A particle in a polyiamond of 39 triangles

·· ·· ▲A ·· ▲B ▼C ▲D ▼E ▲F ▼G ··
·· ▲H ▼I ▲J ▼K ▲L ▼M ▲N ▼O ▲P ··
·· ▼Q ▲R ▼S ▲T ▼U ▲V ▼W ▲X ▼Y ▲Z
▼a ▲b ▼c ▲d ▼e ▲f ▼g ▲h ▼i ▲j ··
·· ·· ·· ▼k ·· ▼l ·· ▼m ·· ·· ··

These equilateral triangles of side 1 are joined along their common edges. Bound the lowest eigenvalue λ₁ of the continuum −∇² with hard walls. Where is the particle?

Bounds are rounded outwards (lower ones down, upper ones up), and the tabulated levels μ are rounded down. Gaps come from the printed bounds.

The area is 39√3/4, so Faber–Krahn gives λ₁ ≥ 1.075. Along the three lattice directions, chord lengths ℓ are at most (5, 5, 4) in L, M, N, T, U, V, W, e, f and g; (5, 4, 4) in J, K and S; (5, 5, 3) in O and d. Each chord costs at least π²/ℓ², |∇ψ|² is 2/3 of the three squared derivatives' sum, and no triangle, listed or not, has a smaller Σ1/ℓ² than the first, so λ₁ ≥ (2π²/3)(1/25 + 1/25 + 1/16) ≥ 0.9376.

Crouzeix–Raviart functions are linear on each triangle and match only at edge midpoints. Their lowest level μ obeys μu = 16u − 4s, where s sums u over the other edges of an edge's two triangles. By Collatz–Wielandt, the largest s/u for any positive u on the 47 inner edges bounds μ from below:

edge | u | s | s/u ≤
AI | 18 | 21 + 44 = 65 | 3.612
BC | 19 | 41 + 29 = 70 | 3.685
BK | 41 | 19 + 60 + 73 = 152 | 3.708
CD | 29 | 19 + 29 + 57 = 105 | 3.621
DE | 29 | 29 + 57 + 21 = 107 | 3.690
DM | 57 | 29 + 29 + 79 + 73 = 210 | 3.685
EF | 21 | 29 + 15 + 34 = 78 | 3.715
FG | 15 | 21 + 34 = 55 | 3.667
FO | 34 | 21 + 15 + 58 + 32 = 126 | 3.706
HI | 21 | 18 + 14 + 44 = 76 | 3.620
HQ | 14 | 21 + 31 = 52 | 3.715
IJ | 44 | 18 + 21 + 60 + 65 = 164 | 3.728
JK | 60 | 41 + 44 + 65 + 73 = 223 | 3.717
JS | 65 | 44 + 60 + 59 + 79 = 242 | 3.724
KL | 73 | 41 + 60 + 79 + 91 = 271 | 3.713
LM | 79 | 57 + 73 + 91 + 73 = 294 | 3.722
LU | 91 | 73 + 79 + 92 + 95 = 339 | 3.726
MN | 73 | 57 + 79 + 58 + 77 = 271 | 3.713
NO | 58 | 34 + 73 + 77 + 32 = 216 | 3.725
NW | 77 | 73 + 58 + 87 + 69 = 287 | 3.728
OP | 32 | 34 + 58 + 26 = 118 | 3.688
PY | 26 | 32 + 44 + 19 = 95 | 3.654
QR | 31 | 14 + 59 + 42 = 115 | 3.710
RS | 59 | 65 + 31 + 42 + 79 = 217 | 3.678
Rc | 42 | 31 + 59 + 24 + 40 = 154 | 3.667
ST | 79 | 65 + 59 + 92 + 78 = 294 | 3.722
TU | 92 | 91 + 79 + 78 + 95 = 343 | 3.729
Te | 78 | 79 + 92 + 56 + 63 = 290 | 3.718
UV | 95 | 91 + 92 + 87 + 83 = 353 | 3.716
VW | 87 | 77 + 95 + 83 + 69 = 324 | 3.725
Vg | 83 | 95 + 87 + 65 + 60 = 307 | 3.699
WX | 69 | 77 + 87 + 44 + 49 = 257 | 3.725
XY | 44 | 26 + 69 + 49 + 19 = 163 | 3.705
Xi | 49 | 69 + 44 + 44 + 25 = 182 | 3.715
YZ | 19 | 26 + 44 = 70 | 3.685
ab | 7 | 24 | 3.429
bc | 24 | 42 + 7 + 40 = 89 | 3.709
cd | 40 | 42 + 24 + 56 + 26 = 148 | 3.700
de | 56 | 78 + 40 + 26 + 63 = 207 | 3.697
dk | 26 | 40 + 56 = 96 | 3.693
ef | 63 | 78 + 56 + 65 + 35 = 234 | 3.715
fg | 65 | 83 + 63 + 35 + 60 = 241 | 3.708
fl | 35 | 63 + 65 = 128 | 3.658
gh | 60 | 83 + 65 + 44 + 28 = 220 | 3.667
hi | 44 | 49 + 60 + 28 + 25 = 162 | 3.682
hm | 28 | 60 + 44 = 104 | 3.715
ij | 25 | 49 + 44 = 93 | 3.720

So μ ≥ 16 − 4×343/92 = 25/23, from TU. Liu's bound 1/λ₁ ≤ 1/μ + (0.1893h)² allows for what such functions miss on triangles of side h. With h = 1 it gives λ₁ ≥ 1.046. From above, take a continuous piecewise linear ψ with these values on the lattice with h = 1/2, where dots lie on the wall:

             ·       ·   ·   ·   ·   ·   ·   ·
           ·   ·   ·   5   7   7   5   2   ·
         ·   2   ·   8  12  13  11   7   ·
       ·   3   7  11  16  18  17  13   7   ·
     ·   3   7  12  17  20  20  17  11   5   ·
       ·   5  10  15  19  20  18  14   7   2   ·
 ·   ·   ·   6  11  14  16  16  13   8   ·   ·   ·
   ·   0   2   5   8   9  10   9   6   3   ·
     ·   ·   ·   2   ·   3   ·   3   ·   ·   ·
               ·   ·   ·   ·   ·   ·
                 ·       ·       ·

With Σψ² = 6899 and Σψψ′ = 18843 over neighbouring pairs, λ₁ ≤ 32(20697 − 18843)/(20697 + 18843) ≤ 1.501. On finer meshes, the same two methods give:

h | edges | μ | lower | upper | gap/upper | time
1/2 | 211 | 1.289 | 1.274 | 1.491 | 15% | 10 ms
1/4 | 890 | 1.3418 | 1.337 | 1.421 | 5.9% | 20 ms
1/8 | 3652 | 1.3631 | 1.362 | 1.396 | 2.4% | 50 ms
1/16 | 14792 | 1.372 | 1.371 | 1.386 | 1.1% | 0.6 s (also bounding λ₂ to λ₅)

Given λ₂ ≥ 2.9 from the last mesh, Lehmann–Goerisch with 3565 quartic functions narrows this to 1.378455 ≤ λ₁ ≤ 1.378515.

From the largest down, the probabilities in the best trial state, and in brackets those of the Crouzeix–Raviart eigenvector at h = 1 (both uncertified), are U 10.7% (9.6%), V 9.2% (8.6%), L 8.9% (7.4%), T 7.7% (7.6%), W 7.5% (6.8%), M 6.9% (5.4%), N 6.6% (5.4%), S 5.0% (5.0%), g 4.3% (5.2%), K 4.1% (3.9%), e 3.8% (4.7%), J 3.3% (3.6%) and the other 27 together 22.0% (26.8%).